A strict-correlation bound on the ground state of three electrons hopping on 5 sites of a face-centred cubic lattice

A finite lattice model has three spin-polarized electrons, at most one per site. With coordinates in units of 1/√2, the sites are A (0,1,0), B (1,2,0), C (0,0,1), D (1,1,1), E (1,2,2). The Coulomb pair energy 36/r is rounded to w = 36, 25, 21 at squared distances r² = 1, 2, 3. An attraction −w to each of B and C (−50 on the site itself) gives the rounded site energies v = A −72, B −71, C −71, D −72, E −46. With n_i counting the particles on site i, the Hamiltonian is Ĥ = T + Σ v_i n_i + W, where W is the total repulsion and T hops with amplitude −t = −10 along the bonds AB, AC, AD, BD, CD, DE. E₀ is its lowest eigenvalue.

Bounds are rounded outwards (lower ones down, upper ones up). Gaps come from the printed numbers.

The pair energies are
   B  C  D  E
A 36 36 36 21
B    21 36 25
C       36 21
D          36

Upper bounds. Without hopping, a best configuration (list of occupied sites) is ABC, with repulsion 36 + 36 + 21 = 93 and site energy −214, so E₀ ≤ −121. A trial vector from diagonalizing 10 states gives E₀ ≤ −143.676, with ⟨n⟩ = A 0.27, B 0.81, C 0.85, D 0.39, E 0.68. Gaps are relative to the 22.676 that hopping gains.

Lower bounds. For any potential u, Ĥ = (T + Σ (v_i + u_i) n_i) + (W − Σ u_i n_i). The first part describes free fermions, and is at least the sum of its lowest filled levels, which are rounded down here. The second is classical, and is at least its minimum over the 10 configurations.
1. Take u = 0. The filled levels sum to −97.875 − 71.000 − 64.815 = −233.690. The classical minimum is 67, at BCE. So E₀ ≥ −166.690 (gap 101%).
2. Take u = −v, which leaves bare hopping. The filled levels sum to −26.856 − 3.350 + 0.000 = −30.206. The classical minimum is 93 − 214 = −121, at ABC (tied with BCD and BCE). So E₀ ≥ −151.206 (gap 33%).
3. Take the mean field of the trial occupations, Σ_{j≠i} w_ij ⟨n_j⟩, rounded and shifted: u = (33, 4, 0, 39, 3). The filled levels sum to −81.164 − 68.794 − 47.256 = −197.214. The classical minimum is 93 − 75 = 18, at ADE. So E₀ ≥ −179.214 (gap 157%).
4. Maximize over u, which is Kohn–Sham theory with the strictly correlated functional, and round: u = (26, 15, 11, 26, 0). The filled levels sum to −77.917 − 58.031 − 50.438 = −186.386. The classical minimum is 93 − 52 = 41, at ABC (tied with ABD, ABE, ACE, ADE, BCD and BCE). So E₀ ≥ −145.386 (gap 7.5%).

Before u is rounded, mixtures of the free ground states and of the classical minima share one density, A 0.27, B 0.76, C 0.83, D 0.40, E 0.73 (uncertified; rounding makes them total 2.99). The determinant of the filled levels is itself a trial state, with energy at most −143.1. The gap of 1.710 has two sources: the trial vector lies 0.415 above step 4's sum of levels and 1.295 above its classical minimum. Eight of the vector's likeliest configurations are
configuration | repulsion W | Σu | W − Σu above its minimum | probability
BCE | 21 + 25 + 21 = 67 | 26 | 0 | 0.4224
BCD | 21 + 36 + 36 = 93 | 52 | 0 | 0.2320
ACE | 36 + 21 + 21 = 78 | 37 | 0 | 0.1076
ABE | 36 + 21 + 25 = 82 | 41 | 0 | 0.0780
ACD | 36 + 36 + 36 = 108 | 63 | 4 | 0.0451
CDE | 36 + 21 + 36 = 93 | 37 | 15 | 0.0416
ABD | 36 + 36 + 36 = 108 | 67 | 0 | 0.0396
BDE | 36 + 25 + 36 = 97 | 41 | 15 | 0.0327

Changing the hopping, with u optimized anew and each gap relative to that hopping's gain:
t | E₀ ≥, with u = 0 | E₀ ≥, best u | E₀ ≤ | gap
1 | −149.3 | −122.5227 | −122.4894 | 2.2%
2 | −150.9 | −124.318 | −124.160 | 5.0%
8 | −162.3 | −139.63 | −138.16 | 8.6%
10 | −166.7 | −145.386 | −143.676 | 7.5%
20 | −192.4 | −175.03 | −172.71 | 4.5%
80 | −370.3 | −355.82 | −352.97 | 1.2%